Ground-state energy of soft matter in 8 dimensions with the harmonic contact repulsion max(0, 1 − r/2)²

Identical classical particles lie in 8 dimensions at mean density 1, with the pair energy v(r) = max(0, 1 − r/2)². They may coincide. Bound e₀, the infimum of the energy per particle e over all periodic configurations, with any cell and any number of particles in it.

Bounds are rounded outwards (lower ones down, upper ones up) after allowing for numerical error, which can move even a round value. Unless stated otherwise, gaps come from the printed bounds, and shares of the gap are rounded so that they add up.

Poisson summation gives, for any smooth and rapidly falling radial h,
e = [ĥ(0) − h(0)]/2 + ½ Σ n (v − h)(r) + ½ Σ m ĥ(k),
where n is the mean number of partners at distance r, m ≥ 0 is the Bragg intensity at |k| > 0 (1 for each reciprocal vector of a lattice), and transforms use exp(−2πik·x). The first term is Cohn and Kumar's bound if h ≤ v and ĥ ≥ 0. Numerically v̂(0) = 23.0896, and v̂ dips to −0.058 at k = 0.93, so h = v isn't allowed. The E₈ crystal has its first Bragg shell at 1.414, and putting that at the dip would take (1.414/0.93)⁸ = 29 particles per site.

The best trial crystal from a wider scan, and four of its rivals, with each pair on a site costing v(0) = 1. Both v and e use the unrounded r, and e covers all shells, with the tail bounded.
crystal | per site | first three r (n) on other sites | v(r) | e, at most
E₈ | 14 | 1.967 (3360), 2.782 (30240), 3.407 (94080) | 0.000274, 0, 0 | 6.97
E₈ | 13 | 1.949 (3120), 2.756 (28080), 3.375 (87360) | 0.000656, 0, 0 | 7.03
E₈ | 15 | 1.984 (3600), 2.806 (32400), 3.436 (100800) | 6.46×10⁻⁵, 0, 0 | 7.12
E₈ | 12 | 1.929 (2880), 2.729 (25920), 3.342 (80640) | 0.00125, 0, 0 | 7.30
E₈ | 16 | 2 (3840), 2.828 (34560), 3.464 (107520) | 0, 0, 0 | 7.51

A certificate of degree 3. With x = 0.5πr² and y = πk²/0.5, the transform takes x, x², x³ times e⁻ˣ to 4 − y, 20 − 10y + y², 120 − 90y + 18y² − y³ times 0.5^(−4) e⁻ʸ. So
h = (0.783 + 0.104x + 0.0337x² − 0.0114x³) e⁻ˣ has
ĥ = 0.5^(−4) (0.505 + 0.585y − 0.1715y² + 0.0114y³) e⁻ʸ.
Interval arithmetic proves h ≤ v and ĥ ≥ 0. It's nearly tight at r = 0.51 (v = 0.5550, h = 0.5518), r = 1.98 (v = 0.0001000, h = 8.286×10⁻⁵) and k = 1.12 (ĥ = 0.00026). With ĥ(0) = 8.0800 it gives e₀ ≥ 3.6.

Higher degrees, verified in the same way, with the best of five widths. Gaps are relative to the correlation energy, 4.57, by which the upper bound undercuts the 11.54 of uncorrelated particles. The shells (uncertified) are the first with a weight over 0.001 in the relaxed optimum, the cheapest n, m ≥ 0 that obey Poisson's formula to that degree. No configuration need have them.
degree | x/πr² | r (n) | k (m) | lower bound | gap | seconds (for that width)
3 | 0.5 | 0.51 (12.5), 1.977 (4003) | 1.121 (327) | 3.74 | 71% | 0.06
7 | 0.5 | 0.471 (16.9), 1.972 (3442), 2.85 (44556) | 1.014 (184), 1.557 (2383) | 5.26 | 37% | 0.07
15 | 0.8 | 0.412 (17), 1.972 (3330), 2.741 (2.46×10⁴) | 1 (185), 1.447 (1353) | 5.68 | 28% | 0.1
27 | 1.2 | 0.402 (16.8), 1.972 (3329), 2.734 (2.31×10⁴) | 1 (187), 1.444 (1368) | 5.69 | 28% | 0.2
Degree 41 gave no better verified bound. So 5.69 ≤ e₀ ≤ 6.97.

The gap, from unrounded values, shell by shell in the best trial state:
shell | n or m | share of gap
r = 0 | 13 | 79.3%
r = 1.967 | 3360 | 0.6%
r = 2.782 | 30240 | 0.6%
k = 1.017 | 240 | 3.0%
k = 1.438 | 2160 | 0.1%
k = 1.761 | 6720 | 2.8%
Farther shells supply 13.6%.

The last h also proves e₀ ≥ 6.12ρ − 0.43 at every density ρ. If no two particles are closer than r₀, h ≤ v is only needed beyond it, and degree 41 gives e ≥ 5.70 for r₀ = 0.3, e ≥ 5.78 for r₀ = 0.5 and e ≥ 7.50 for r₀ = 0.7. So no configuration that keeps all particles 0.7 apart can reach e₀.